A quantum Hall bilayer at total filling 2/5 of graphene's N = 3 Landau level, with softened Coulomb repulsion

Spin-polarized electrons, half in each of two infinite planes, are confined to graphene's N = 3 Landau level, at total filling ν = 2/5, with no tunnelling. Lengths are in magnetic lengths ℓ, and energies in e²/ℓ. The Coulomb law is softened over a length 0.4. The pair potential is v(r) = 1/√(r² + 0.16), with transform v̂(k) = 2π exp(−0.4k)/k. The level's form factor is F = 1 − (5/4)x + (1/4)x² − (1/96)x³, with x = k². Between the layers it is v_o = v(√(r² + d²)), for separations d = 0.4, 1 and 3. We bound ε, the least interaction energy per particle less the uniform mean field, in this projected model.

Bounds are rounded outwards: lower ones and their terms down, and upper ones (the trial states' energies) up. Gaps and percentages come from the printed numbers.

A particle has on average aₘ ≥ 0 partners of relative angular momentum m in its own layer, and bₘ ≥ 0 in the other. The guiding centres Rⱼ have three nonnegative structure factors s = ⟨|Σⱼσⱼ exp(ik·Rⱼ)|²⟩/N, averaged over angles. In s₊, σ = 1 and the mean density's peak is removed; in s₋, σ = ±1 by layer; and in sₓ, σ flips the layer. With [f] = ∫s f exp(−x/2) dx, x = k² and Laguerre's Lₘ(x),

aₘ = 2/5 − 2(−1)ᵐ + ([Lₘ]₊ + [Lₘ]₋)/2, bₘ = 2/5 + ([Lₘ]₊ − [Lₘ]₋)/2, [Lₘ]ₓ = (−1)ᵐ(2 − bₘ).

The last relation holds because swapping a pair's labels is, by the statistics, swapping its positions. Likewise aₘ = 0 for even m. With U_± = F²(v̂ ± v̂_o)/(8π), ε = ε₀ + ([U₊]₊ + [U₋]₋)/2, where ε₀ = −½∫(U₊ + U₋) exp(−x/2) dx = −0.24444, rounded down. Since s ≥ 0, any W ≤ U has [W] ≤ [U], and any Y ≥ 0 has [Y] ≥ 0. A certificate is a W whose moment the constraints bound from below. Interval arithmetic proves each inequality for all x > 0.

d = 0.4.
W₊ = 0.009965L₀ − 0.000005L₁ + 0.00473L₂ + 0.00146L₃ + 0.005065L₄ + 0.005625L₅ + 0.00307L₆ + 0.000665L₇ = 0.030575 − 0.085295x + 0.155765x²/2 − 0.162645x³/6 + 0.102515x⁴/24 − 0.03801x⁵/120 + 0.007725x⁶/720 − 0.000665x⁷/5040 ≤ U₊
W₋ = 0.004745L₀ + 0.000005L₁ + 0.00171L₂ + 0.00147L₃ + 0.002545L₄ + 0.002475L₅ + 0.00138L₆ + 0.000435L₇ = 0.014765 − 0.041715x + 0.075975x²/2 − 0.079225x³/6 + 0.050845x⁴/24 − 0.01989x⁵/120 + 0.004425x⁶/720 − 0.000435x⁷/5040 ≤ U₋
Y = 0.00002L₀ − 0.00001L₁ + 0.00001L₂ − 0.00001L₃ + 0.00001L₄ − 0.00001L₇ = 0.00001 + 0.00005x − 0.00017x²/2 + 0.00032x³/6 − 0.00034x⁴/24 + 0.00021x⁵/120 − 0.00007x⁶/720 + 0.00001x⁷/5040 ≥ 0

x | 0.5 | 1 | 1.2 | 1.4 | 2 | 4 | 5.9 | 6.8
U₊ | 0.09579 | 0.00003 | 0.00674 | 0.01997 | 0.06119 | 0.04288 | 0.00230 | 0.03430
W₊ | 0.00427 | 0.00002 | 0.00163 | 0.00421 | 0.01353 | 0.01156 | 0.00220 | 0.02808
U₋ | 0.00560 | 3×10⁻⁶ | 0.00061 | 0.00195 | 0.00714 | 0.00704 | 0.00046 | 0.00730
W₋ | 0.00188 | −0.00021 | 0.00059 | 0.00188 | 0.00663 | 0.00702 | −0.00099 | 0.00527
Y | 0.00002 | 0.00002 | 0.00001 | 0.00001 | 0.00002 | 0.00006 | 0.00004 | 0.00006

So [W₊]₊ + [W₋]₋ − [Y]ₓ = 0.04202 − 0.06115ν + 0.00524b₀ + 0.00303b₂ + 0.00293a₃ + 0.00253b₄ + 0.0081a₅ + 0.00315b₅ + 0.00169b₆ + 0.0011a₇ + 0.00024b₇, and ε ≥ −0.24444 + 0.00878 = −0.23566.

d = 1.
W₊ = 0.013575L₀ − 0.000005L₁ + 0.004865L₂ + 0.00412L₃ + 0.00691L₄ + 0.006615L₅ + 0.003655L₆ + 0.001125L₇ = 0.04086 − 0.112605x + 0.203285x²/2 − 0.210385x³/6 + 0.134185x⁴/24 − 0.05217x⁵/120 + 0.01153x⁶/720 − 0.001125x⁷/5040 ≤ U₊
W₋ = 0.012425L₀ + 0.000005L₁ + 0.003835L₂ + 0.00413L₃ + 0.0066L₄ + 0.006365L₅ + 0.003595L₆ + 0.001135L₇ = 0.03809 − 0.107805x + 0.197235x²/2 − 0.205805x³/6 + 0.132075x⁴/24 − 0.05177x⁵/120 + 0.01154x⁶/720 − 0.001135x⁷/5040 ≤ U₋
Y = 0.00002L₀ − 0.00001L₁ + 0.00001L₂ − 0.00001L₃ + 0.00001L₄ − 0.00001L₇ = 0.00001 + 0.00005x − 0.00017x²/2 + 0.00032x³/6 − 0.00034x⁴/24 + 0.00021x⁵/120 − 0.00007x⁶/720 + 0.00001x⁷/5040 ≥ 0

x | 0.5 | 1 | 1.1 | 1.5 | 2 | 4.1 | 5.3 | 6.6
U₊ | 0.08211 | 0.00003 | 0.00174 | 0.02171 | 0.04728 | 0.02825 | 0.00123 | 0.01705
W₊ | 0.00592 | 0.00001 | 0.00083 | 0.00749 | 0.01825 | 0.01906 | 0.00116 | 0.01059
U₋ | 0.01929 | 0.00001 | 0.00059 | 0.00852 | 0.02105 | 0.01681 | 0.00080 | 0.01195
W₋ | 0.00488 | −0.00031 | 0.00057 | 0.00727 | 0.01778 | 0.01678 | −0.00286 | 0.00218
Y | 0.00002 | 0.00002 | 0.00002 | 0.00001 | 0.00002 | 0.00006 | 0.00005 | 0.00005

So [W₊]₊ + [W₋]₋ − [Y]ₓ = 0.0638 − 0.08172ν + 0.00117b₀ + 0.00104b₂ + 0.00825a₃ + 0.00032b₄ + 0.01298a₅ + 0.00025b₅ + 0.00006b₆ + 0.00226a₇, and ε ≥ −0.24444 + 0.01555 = −0.22889.

d = 3.
W₊ = 0.01621L₀ + 0.00466L₂ + 0.00556L₃ + 0.008475L₄ + 0.00802L₅ + 0.004525L₆ + 0.001545L₇ = 0.048995 − 0.137965x + 0.25271x²/2 − 0.264235x³/6 + 0.170525x⁴/24 − 0.067615x⁵/120 + 0.01534x⁶/720 − 0.001545x⁷/5040 ≤ U₊
W₋ = 0.01615L₀ + 0.00464L₂ + 0.00555L₃ + 0.008475L₄ + 0.00802L₅ + 0.004525L₆ + 0.001545L₇ = 0.048905 − 0.137895x + 0.25266x²/2 − 0.264225x³/6 + 0.170525x⁴/24 − 0.067615x⁵/120 + 0.01534x⁶/720 − 0.001545x⁷/5040 ≤ U₋
Y = 0.00001L₀ ≥ 0

x | 0.5 | 1 | 1.1 | 1.6 | 4.3 | 7.3 | 10.1 | 15
U₊ | 0.05861 | 0.00002 | 0.00124 | 0.02002 | 0.01781 | 0.04122 | 0.2183 | 0.1533
W₊ | 0.00652 | −0.00009 | 0.00104 | 0.01234 | 0.01777 | 0.02558 | 0.2181 | −0.09073
U₋ | 0.04278 | 0.00002 | 0.00109 | 0.01862 | 0.01766 | 0.04115 | 0.2182 | 0.1533
W₋ | 0.00646 | −0.00013 | 0.00100 | 0.01231 | 0.01765 | 0.02531 | 0.2179 | −0.08977
Y | 0.00001 | 0.00001 | 0.00001 | 0.00001 | 0.00001 | 0.00001 | 0.00001 | 0.00001

So [W₊]₊ + [W₋]₋ − [Y]ₓ = 0.07482 − 0.09799ν + 0.00007b₀ + 0.00002b₂ + 0.01111a₃ + 0.00001b₃ + 0.01604a₅ + 0.00309a₇, and ε ≥ −0.24444 + 0.01781 = −0.22663.

Upper bounds come from Hartree–Fock states. In a coherent one every electron is in the layers' even superposition, and in a staggered one each layer has its own shifted copy of the pattern.

State | d = 0.4 | d = 1 | d = 3
coherent uniform occupation | −0.0940 | −0.0861 | −0.0722
coherent stripes | −0.2074 (period 6.6) | −0.1926 (period 6.6) | −0.1625 (period 6.7)
coherent triangular Wigner crystal | −0.1942 | −0.1833 | −0.1557
coherent triangular crystal of 2-particle bubbles | −0.2033 | −0.1900 | −0.1609
coherent triangular crystal of 3-particle bubbles | −0.2115 | −0.1965 | −0.1657
coherent triangular crystal of 4-particle bubbles | −0.2070 | −0.1926 | −0.1630
coherent triangular crystal of 5-particle bubbles | −0.1949 | −0.1822 | −0.1557
staggered stripes | −0.2024 (period 12.8) | −0.1877 (period 6.7) | −0.1881 (period 6.6)
staggered triangular Wigner crystal | −0.2015 | −0.2003 | −0.1990
staggered square Wigner crystal | −0.1968 | −0.1980 | −0.1987
staggered square crystal of 2-particle bubbles | −0.2084 | −0.2051 | −0.1996

Optimized lower bounds follow, first from the pair constraints up to a given m, and last with one group of them left out.

Constraints | d = 0.4 | d = 1 | d = 3 | Time
s ≥ 0 alone | −0.2445 | −0.2445 | −0.2445 | –
m ≤ 1 | −0.2445 | −0.2445 | −0.2445 | 0.2 s
m ≤ 3 | −0.2445 | −0.2445 | −0.2445 | 0.2 s
m ≤ 5 | −0.2416 | −0.2402 | −0.2400 | 0.2 s
m ≤ 7 | −0.2355 | −0.2288 | −0.2266 | 0.3 s
m ≤ 11 | −0.2353 | −0.2276 | −0.2242 | 0.3 s
m ≤ 15 | −0.2351 | −0.2273 | −0.2241 | 0.5 s
m ≤ 19 | −0.2351 | −0.2273 | −0.2241 | 0.7 s
m ≤ 19 without the statistics' zeros | −0.2351 | −0.2274 | −0.2241 | –
m ≤ 18 without aₘ ≥ 0 | −0.2443 | −0.2443 | −0.2443 | –
m ≤ 19 without bₘ ≥ 0 | −0.2378 | −0.2284 | −0.2242 | –
m ≤ 19 without sₓ ≥ 0 | −0.2351 | −0.2273 | −0.2241 | –

With gaps relative to the best trial energy:
At d = 0.4, −0.2351 ≤ ε ≤ −0.2115 (11%).
At d = 1, −0.2273 ≤ ε ≤ −0.2051 (11%).
At d = 3, −0.2241 ≤ ε ≤ −0.1996 (12%).

The first amplitudes at the relaxations' optima are uncertified, and 0 means under 0.0005.

m | 0 | 1 | 2 | 3 | 4 | 5 | 6 | 7
pseudopotential Vₘ in a layer | 0.413 | 0.336 | 0.317 | 0.293 | 0.278 | 0.257 | 0.233 | 0.210
d = 0.4, Vₘ across | 0.393 | 0.328 | 0.307 | 0.285 | 0.268 | 0.249 | 0.227 | 0.207
d = 0.4, aₘ | 0 | 0.40 | 0 | 0 | 0 | 0 | 0 | 0
d = 0.4, bₘ | 0 | 1.49 | 0 | 0.52 | 0 | 0 | 0 | 0
d = 1, Vₘ across | 0.343 | 0.301 | 0.280 | 0.261 | 0.245 | 0.228 | 0.212 | 0.197
d = 1, aₘ | 0 | 0.40 | 0 | 0 | 0 | 0 | 0 | 0
d = 1, bₘ | 0 | 1.51 | 0 | 0.31 | 0 | 0 | 0 | 2.47
d = 3, Vₘ across | 0.226 | 0.213 | 0.202 | 0.192 | 0.183 | 0.175 | 0.167 | 0.160
d = 3, aₘ | 0 | 0.42 | 0 | 0 | 0 | 0 | 0 | 0
d = 3, bₘ | 0 | 1.40 | 0 | 0 | 0 | 0.19 | 1.94 | 0.75